Inner projections for a two-electron quantum dot, with screened Coulomb repulsion

Two electrons in ℝ² have H = ½(p₁² + p₂² + r₁² + r₂²) + V in oscillator units, with V = 50/(0.25r + r³) at distance r. E is the lowest level with relative angular momentum 5 (a triplet) and an unexcited centre of mass.

Bounds are rounded outwards (lower ones down, upper ones up). Gaps come from the printed numbers.

Write the state as f(r) times the free r⁵ exp(−r²/4). On f, H = 7 + K + V, and means ⟨…⟩ have the weight r¹¹ exp(−r²/2). Here Krᵏ = k rᵏ − k(k + 10) rᵏ⁻², so Kr = −11/r + r and Kr² = −24 + 2r². Its levels are 0, 2, 4, … ⟨Krᵏ⟩ = 0 and ⟨r⟩ = μ = (693/256)√(π/2) ≈ 3.392761 give ⟨r⁻¹⟩ = (1/11)μ, ⟨r²⟩ = 12, ⟨r³⟩ = 13μ, ⟨r⁴⟩ = 168, ⟨r⁵⟩ = 195μ, ⟨r⁶⟩ = 2688 and ⟨r⁷⟩ = 3315μ.

Schwarz's inequality gives V ≥ |g⟩⟨g|/⟨g²/V⟩ for any g. Choosing g = (K − ε)f makes this weaker repulsion solvable: it lifts as many of K's levels above ε as the quadratic form G = ⟨fg⟩ + ⟨g²/V⟩ has negative directions. Try f = 1 + (200/11)r, with Kf = −200/r + (200/11)r and 1/V = (0.25r + r³)/50:
⟨f²⟩ = ⟨1 + (400/11)r + (40000/121)r²⟩ = 1 + (400/11)μ + 480000/121 = 480121/121 + (400/11)μ
⟨f Kf⟩ = ⟨−200/r − 40000/11 + (200/11)r + (40000/121)r²⟩ = −(200/11)μ − 40000/11 + (200/11)μ + 480000/121 = 40000/121
⟨(0.25r + r³)f²⟩ = ⟨(1/4)r + (100/11)r² + (10121/121)r³ + (400/11)r⁴ + (40000/121)r⁵⟩ = (1/4)μ + 1200/11 + (131573/121)μ + 67200/11 + (7800000/121)μ = 68400/11 + (31726413/484)μ
⟨(0.25r + r³)f Kf⟩ = ⟨−50 − (10000/11)r − (2150/11)r² − (430000/121)r³ + (200/11)r⁴ + (40000/121)r⁵⟩ = 7250/11 + (2100000/121)μ
⟨(0.25r + r³)(Kf)²⟩ = ⟨10000/r + (420000/11)r − (870000/121)r³ + (40000/121)r⁵⟩ = (10000/11)μ + (420000/11)μ − (11310000/121)μ + (7800000/121)μ = (1220000/121)μ.
So G ≈ 1014.7 − 6473.0ε + 4572.3ε², negative from 0.180 to 1.236. Hence E − 7 ≥ 1.236.

At ε = 1.268, one level must be lifted:
f = 1 − 0.72r − 0.066r²
g = 7.92/r + 0.316 + 0.19296r − 0.048312r²
⟨fg⟩ ≈ ⟨7.92/r − 5.3864 − 0.55728r − 0.2080992r² + 0.02204928r³ + 0.003188592r⁴⟩ ≈ −5.82333
⟨g²/V⟩ ≈ ⟨0.313632/r + 0.0250272 + 1.27031r + 0.09689224r² + 0.06316035r³ − 0.01295945r⁴ + 0.0001456778r⁵ − 0.0003728913r⁶ + 0.00004668099r⁷⟩ ≈ 5.82195.
G ≈ −0.00138 < 0, so E − 7 ≥ 1.268. Bazley's projection on 1, 2, 4, 8 and 16 of K's eigenfunctions gives 1.112, 1.2599, 1.268621, 1.2687058 and 1.26871024.

Building f from the first n of 1, r, r², …, with Rayleigh–Ritz in the same, encloses E − 7. Gaps are relative to V's shift of this level, about 1.27.
n | lower | upper | gap | time
2 | 1.2643 | 1.2718 | 0.59% | 50 ms
3 | 1.26824 | 1.26894 | 0.055% | 10 ms
4 | 1.268640 | 1.268734 | 0.0074% | 10 ms
6 | 1.26870986 | 1.26871067 | 6.4×10⁻⁵% | 20 ms
8 | 1.268710567 | 1.268710601 | 2.7×10⁻⁶% | 30 ms
So 8.268710567 ≤ E ≤ 8.268710601.